Anticommutation bounds for the Kitaev–Heisenberg model on a 10-site fragment of the triangular lattice

With Pauli matrices X, Y, Z on 10 sites, H is the sum of
−2XᵢXⱼ − YᵢYⱼ − ZᵢZⱼ on i–j = 1–2, 3–4, 5–6, 7–8, 9–10
−XᵢXⱼ − 2YᵢYⱼ − ZᵢZⱼ on i–j = 1–3, 4–6, 5–7, 8–9
−XᵢXⱼ − YᵢYⱼ − 2ZᵢZⱼ on i–j = 2–3, 4–5, 6–7, 8–10
Bound its lowest eigenvalue E₀.

Bounds, including those on the stars' eigenvalues, are rounded outwards (lower ones down, upper ones up). Percentages come from the printed bounds.

The 39 terms alone give E₀ ≥ −13×2 − 26×1 = −52. If strings P anticommute in pairs, (Σ cP)² = Σ c². Split H into such groups, and add up their minima:
  −2X₁X₂ − 2Y₁Y₃ − 2Z₂Z₃ ≥ −√12
  −Y₁Y₂ − Z₁Z₃ − X₂X₃ ≥ −√3
  −Z₁Z₂ − X₁X₃ − Y₂Y₃ ≥ −√3
  −2X₃X₄ − 2Y₄Y₆ − 2Z₄Z₅ ≥ −√12
  −Y₃Y₄ − Z₄Z₆ − X₄X₅ ≥ −√3
  −Z₃Z₄ ≥ −1
  −2X₅X₆ − 2Y₅Y₇ − 2Z₆Z₇ ≥ −√12
  −Y₅Y₆ − Z₅Z₇ − X₆X₇ ≥ −√3
  −Z₅Z₆ − X₄X₆ − Y₄Y₅ ≥ −√3
  −2X₇X₈ − 2Y₈Y₉ − 2Z₈Z₁₀ ≥ −√12
  −Y₇Y₈ ≥ −1
  −Z₇Z₈ − X₅X₇ − Y₆Y₇ ≥ −√3
  −2X₉X₁₀ − Z₈Z₉ − Y₈Y₁₀ ≥ −√6
  −Y₉Y₁₀ − X₈X₉ ≥ −√2
  −Z₉Z₁₀ − X₈X₁₀ ≥ −√2
So E₀ ≥ −4×√12 − 6×√3 − 2×1 − √6 − 2×√2 ≥ −31.527.

Halving some terms between two groups does better:
  −2X₁X₂ − 2Y₁Y₃ − 2Z₂Z₃ ≥ −√12
  −Y₁Y₂ − Z₁Z₃ − X₂X₃ ≥ −√3
  −Z₁Z₂ − X₁X₃ − Y₂Y₃ ≥ −√3
  −2X₃X₄ − Y₄Y₆ − Z₄Z₅ ≥ −√6
  −Y₃Y₄ − X₄X₆ − Z₄Z₅ ≥ −√3
  −Z₃Z₄ − Y₄Y₆ − X₄X₅ ≥ −√3
  −2X₅X₆ − 2Y₅Y₇ − 2Z₆Z₇ ≥ −√12
  −Y₅Y₆ − Z₄Z₆ − X₆X₇ ≥ −√3
  −Z₅Z₆ − X₅X₇ − Y₄Y₅ ≥ −√3
  −2X₇X₈ − Z₅Z₇ − Y₆Y₇ ≥ −√6
  −Y₇Y₈ − 0.5Z₈Z₉ − 0.5X₈X₁₀ ≥ −√1.5
  −Z₇Z₈ − 0.5X₈X₉ − 0.5Y₈Y₁₀ ≥ −√1.5
  −2X₉X₁₀ − 2Y₈Y₉ − 2Z₈Z₁₀ ≥ −√12
  −Y₉Y₁₀ − 0.5Z₈Z₉ − 0.5X₈X₁₀ ≥ −√1.5
  −Z₉Z₁₀ − 0.5X₈X₉ − 0.5Y₈Y₁₀ ≥ −√1.5
So E₀ ≥ −3×√12 − 6×√3 − 2×√6 − 4×√1.5 ≥ −30.583.

Or split H into stars, each with half of each of one site's bonds. Their lowest eigenvalues are at least −1.68 for {1,2,9,10} and −2.225 for {3…8}, so E₀ ≥ −20.07.

From above, take a stabilizer state with X₁X₂ = X₃X₄ = X₅X₆ = X₇X₈ = X₉X₁₀ = X₁X₃ = X₄X₆ = X₅X₇ = X₈X₉ = +1. Then X₂X₃ = X₁X₂·X₁X₃ = +1, X₄X₅ = X₅X₆·X₄X₆ = +1, X₆X₇ = X₅X₆·X₅X₇ = +1 and X₈X₁₀ = X₉X₁₀·X₈X₉ = +1. The other 26 terms average 0, as each anticommutes with one of these (Y₁Y₂ with X₁X₃, Z₁Z₂ with X₁X₃, Y₃Y₄ with X₁X₃, Z₃Z₄ with X₁X₃, Y₅Y₆ with X₄X₆, Z₅Z₆ with X₄X₆, Y₇Y₈ with X₅X₇, Z₇Z₈ with X₅X₇, …). So E₀ ≤ −5×2 − 8×1 = −18.

Diagonalization certifies −18.63667 ≤ E₀ ≤ −18.63666. Relative to that upper bound, the groups are 64% off, the stars 7.7% and the stabilizer state 3.4%. A moment bound minimizes ⟨H⟩ requiring only ⟨O†O⟩ ≥ 0, for O in the span of 1 and:
  the 30 single Paulis (75 moments after symmetry): no gain over −52
  the 39 terms, knowing only which anticommute (Lovász): E₀ ≥ −30.200, 62% off
  the terms, with their true products (294 moments): E₀ ≥ −19.036, 2.1% off
  + all strings on a site or bond (675 moments, 0.2 s): E₀ ≥ −18.833, 1.1% off
  + products of touching terms (1785 moments, 3 s): E₀ ≥ −18.6396, 0.016% off

Uncertified means of each type of term:
term | Lovász | last relaxation | a ground state
XX on 1–2, 3–4, 5–6, … | 0.662 | 0.955 | 0.958
YY on 1–2, 3–4, 5–6, … | 0.662 | −0.006 | −0.008
ZZ on 1–2, 3–4, 5–6, … | 0.662 | −0.006 | −0.007
XX on 1–3, 4–6, 5–7, … | 0.530 | 0.978 | 0.980
YY on 1–3, 4–6, 5–7, … | 0.530 | 0.164 | 0.160
ZZ on 1–3, 4–6, 5–7, … | 0.530 | −0.160 | −0.160
XX on 2–3, 4–5, 6–7, … | 0.530 | 0.978 | 0.980
YY on 2–3, 4–5, 6–7, … | 0.530 | −0.160 | −0.161
ZZ on 2–3, 4–5, 6–7, … | 0.530 | 0.164 | 0.161